A particle in a convex quadrilateral

The vertices are A(0, 0), B(5, 1), C(4, 2) and D(0, 1). Bound the lowest eigenvalue λ of the continuum −∇² with hard walls.

Bounds are rounded outwards (lower ones down, upper ones up), and mean energies are rounded up. Gaps and errors come from the printed bounds.

Each side has a linear function d that vanishes on it, and a point's distance from it is d/|∇d|.

side | function | length | value at (2, 1) | length/distance
AB | d₁ = 5y − x | √26 | 3 | 26/3
BC | d₂ = 6 − x − y | √2 | 3 | 2/3
CD | d₃ = x + 4 − 4y | √17 | 2 | 17/2
DA | d₄ = x | 1 | 2 | 1/2

The area is S = 5, the perimeter P = 11.636, and the last column adds up to Q = 18.333. As 5d₁ + d₂ + 6d₃ = 30, the inradius is R ≤ 30/(5√26 + √2 + 6√17) ≤ 0.5809. With j = 2.4048255… the first zero of J₀, the classical inequalities for convex regions give:

name | inequality | bound
Hersch | λ ≥ (π/2R)² | 7.312
Makai | λ ≥ (πP/4S)² | 3.340
Faber–Krahn | λ ≥ πj²/S | 3.633
Pólya–Szegő | λ ≤ j²Q/2S | 10.61
Pólya | λ ≤ (πP/2S)² | 13.37

Next, |∇ψ|² = (1/10)(∂xψ − 3∂yψ)² + (1/10)(3∂xψ + ∂yψ)². The longest chords in these directions are (3/8)×(1, −3) (between C and (35/8, 7/8)) and (3/2)×(3, 1) (between A and (9/2, 3/2)). On a chord t×v, the squared derivative along v costs at least π²/t², so λ ≥ π²(32/45 + 2/45) ≥ 7.457.

Barta's bound is the infimum of −∇²φ/φ for a positive φ. With φ = d₁^0.85 d₂^0.3 d₃^0.8 d₄^0.55 that ratio is

3.315/d₁² + 0.42/d₂² + 2.72/d₃² + 0.2475/d₄² + 2.04/(d₁d₂) + 28.56/(d₁d₃) + 0.935/(d₁d₄) − 1.44/(d₂d₃) + 0.33/(d₂d₄) − 0.88/(d₃d₄).

Exact Bernstein coefficients on 19 triangles show it to be at least 5.39. At (3.3, 1.3), where d = (3.2, 1.4, 2.1, 3.3), it is 5.426. This bound is below Hersch's.

Crouzeix–Raviart elements prove λ₂ ≥ 10.3, so Temple's bound is mean − variance/(10.3 − mean). The trial states are d₁d₂d₃d₄ times a polynomial. The mean energy and variance below belong to the polynomial that is best for Temple, and Rayleigh's upper bound has its own.

degree | terms | mean | variance | Temple | Rayleigh | gap/Rayleigh | time
0 | 1 | 9.261 | 31.4 | no bound | 9.261 | – | 4 ms
1 | 3 | 8.97615 | 10.559 | 1.000 | 8.916 | 89% | 5 ms
2 | 6 | 8.823 | 1.673 | 7.690 | 8.751 | 12% | 6 ms
4 | 15 | 8.978 | 0.572 | 8.545 | 8.704 | 1.8% | 10 ms
6 | 28 | 9.065 | 0.567 | 8.605 | 8.700 | 1.1% | 20 ms
8 | 45 | 9.0126 | 0.5044 | 8.620 | 8.69920 | 0.91% | 30 ms

Lehmann–Goerisch with 681 quintic finite-element functions gives 8.698772 ≤ λ ≤ 8.698786. Measured from the latter, Temple's error at degree 8 is about 190 times Rayleigh's. At C, with 121.0°, ψ grows as r^1.49, but these polynomials as r².